Building a superpotential for the soft-core Coulomb potential in two dimensions, one function at a time

In the continuum in two dimensions, H = −½∇² + V(r) in atomic units, with V(r) = −1/√(r² + 900). Bound the lowest level E with m = 0 and with |m| = 2 by factorizing H. Errors are relative to the binding energy.

Bounds are rounded outwards (lower ones down, upper ones up). Errors come from the printed numbers, unless stated otherwise.

For m = 0 and any φ(r), let A = d/dr − 1/(2r) + φ. On reduced radial functions H = ½A†A + L, where L = V + ½(φ′ + φ/r − φ²), so E ≥ inf L (Barta), as A†A ≥ 0. If the solution of Au = 0 has a finite norm and energy, it gives the upper bound ⟨L⟩. Maximizing inf L is a convex problem. Of 27 candidate terms, each step adds the one that does best and can be rounded and proved in interval arithmetic, with near ties going to the shorter formula. A few of the others, picked by rank, are compared with it, using unrounded and uncertified optima. The tables give each step's bounds, L at a few radii, and the time to round and prove the lower bound. Errors are measured from the middle of the node count's interval.

1. Alone, r/(2500 + r²) leaves an error of 0.14%. Using r e^(−0.0004r²) instead would make it 1.7 times as large, and using r e^(−0.02r) instead would make it 9.5 times as large. With φ = 13.3r/(2500 + r²), L = −1/√(900 + r²) + 13.3/(2500 + r²) − 101.745r²/(2500 + r²)² ≥ −0.028017, tightest at r ≈ 0 and 14. Here u = √r (2500 + r²)^(−6.65).
2. Adding r e^(−0.0004r²) removes 48% of the error. That gain would be 82% as large with r/√(2500 + r²), under 1% with 1/√r and under 1% with a constant. With φ = 23.3r/(2500 + r²) − 0.00397r e^(−0.0004r²), L = −0.00397e^(−0.0004r²) + 0.000001588r²e^(−0.0004r²) − 0.00000788045r²e^(−0.0008r²) − 1/√(900 + r²) + 23.3/(2500 + r²) + 0.092501r²e^(−0.0004r²)/(2500 + r²) − 294.745r²/(2500 + r²)² ≥ −0.027998, tightest at r ≈ 14. Here u = √r (2500 + r²)^(−11.65) exp(−4.9625e^(−0.0004r²)).
3. Adding r/√(2500 + r²) removes 61% of the error. That gain would be 81% as large with r e^(−0.0025r²), under 1% with 1/√r and under 1% with a constant. With φ = 20r/(2500 + r²) − 0.00323r e^(−0.0004r²) + 0.0289r/√(2500 + r²), φ′ = −20(50 + r)(r − 50)/(2500 + r²)² + 0.000002584(r² − 1250)e^(−0.0004r²) + 72.25/(2500 + r²)^(3/2) and L ≥ −0.0279854, tightest at r ≈ 0 and 18.
4. Adding r e^(−0.0025r²) removes 94% of the error. That gain would be 95% as large with r/√(400 + r²). With φ = 4r/(2500 + r²) + 0.00019r e^(−0.0004r²) + 0.164098r/√(2500 + r²) + 0.0002835r e^(−0.0025r²), φ′ = −4(50 + r)(r − 50)/(2500 + r²)² + 0.000000152(1250 − r²)e^(−0.0004r²) + 410.245/(2500 + r²)^(3/2) + 0.0000014175(200 − r²)e^(−0.0025r²) and L ≥ −0.02797788, tightest at r ≈ 0, 14 and 30.

A validated node count gives −0.0279773886 < E < −0.0279773884.
step | lower | error | upper | error | L(1) | L(5.7) | L(12) | L(20) | L(40) | time
1 | −0.028017 | 0.14% | −0.0279743 | 0.011% | −0.028013 | −0.028011 | −0.028015 | −0.027988 | −0.02644 | 30 ms
2 | −0.027998 | 0.074% | −0.02797715 | 0.00085% | −0.027983 | −0.027986 | −0.027996 | −0.027978 | −0.027596 | 70 ms
3 | −0.0279854 | 0.029% | −0.027977354 | 0.00012% | −0.0279852 | −0.0279812 | −0.0279797 | −0.0279840 | −0.027795 | 0.1 s
4 | −0.02797788 | 0.0018% | −0.0279773866 | 6.8×10⁻⁶% | −0.02797786 | −0.02797756 | −0.02797776 | −0.02797723 | −0.0279435 | 0.2 s

Refitting without one term multiplies the final unrounded error by 1.7 (r/(2500 + r²)), 1.0 (r e^(−0.0004r²)), 21 (r/√(2500 + r²)) and 16 (r e^(−0.0025r²)). At step 2 the dual optimum (uncertified), the lowest-energy distribution that these terms can't rule out, puts probabilities 0.998 and 0.002 at r ≈ 13.6 and 68.1. Its ⟨r⟩ ≈ 13.7 and ⟨V⟩ ≈ −0.0303 compare with the true 12.8 and −0.0303.

For |m| = 2, L = V + ½(φ′ + 5φ/r − φ²).

1. Alone, r/(2500 + r²) leaves an error of 1.0%. Using r e^(−0.02r) instead would make it 1.8 times as large, and using r e^(−0.0004r²) instead would make it 2.3 times as large. With φ = 11.8r/(2500 + r²), L = −1/√(900 + r²) + 35.4/(2500 + r²) − 81.42r²/(2500 + r²)² ≥ −0.01951, tightest at r ≈ 28. Here u = r^(5/2) (2500 + r²)^(−5.9).
2. Adding r e^(−0.01r) removes 90% of the error. That gain would be 89% as large with r e^(−0.0004r²). With φ = 5.4r/(2500 + r²) + 0.002697r e^(−0.01r), L = 0.008091e^(−0.01r) − 0.000013485r e^(−0.01r) − 0.0000036369045r²e^(−0.02r) − 1/√(900 + r²) + 16.2/(2500 + r²) − 0.0145638r²e^(−0.01r)/(2500 + r²) − 19.98r²/(2500 + r²)² ≥ −0.019327, tightest at r ≈ 15 and 35. Here u = r^(5/2) (2500 + r²)^(−2.7) exp(26.97e^(−0.01r) + 0.2697r e^(−0.01r)).
3. Adding r e^(−0.0004r²) removes 91% of the error. That gain would be 43% as large with r/√(400 + r²). With φ = 11.3r/(2500 + r²) + 0.001724r e^(−0.01r) − 0.0014438r e^(−0.0004r²), φ′ = −11.3(50 + r)(r − 50)/(2500 + r²)² + 0.00001724(100 − r)e^(−0.01r) + 0.00000115504(r² − 1250)e^(−0.0004r²) and L ≥ −0.0193095, tightest at r ≈ 19 and 32.

A validated node count gives −0.0193077814 < E < −0.0193077813.
step | lower | error | upper | error | L(9) | L(19) | L(27) | L(38) | L(60) | time
1 | −0.01951 | 1.0% | −0.019272 | 0.19% | −0.01920 | −0.01938 | −0.01951 | −0.01924 | −0.01698 | 30 ms
2 | −0.019327 | 0.10% | −0.01930736 | 0.0022% | −0.019274 | −0.019318 | −0.019313 | −0.019322 | −0.018849 | 80 ms
3 | −0.0193095 | 0.0089% | −0.0193077761 | 0.000027% | −0.0192632 | −0.0193093 | −0.0193090 | −0.0193086 | −0.0192842 | 0.2 s

At step 3 the dual optimum (uncertified), the lowest-energy distribution that these terms can't rule out, puts probabilities 0.388, 0.530 and 0.082 at r ≈ 18.6, 31.7 and 49.5. Its ⟨r⟩ ≈ 28.1 and ⟨V⟩ ≈ −0.0246 compare with the true 28.1 and −0.0245.

These factorizations alone put the excitation energy between 0.0086678 and 0.0086702.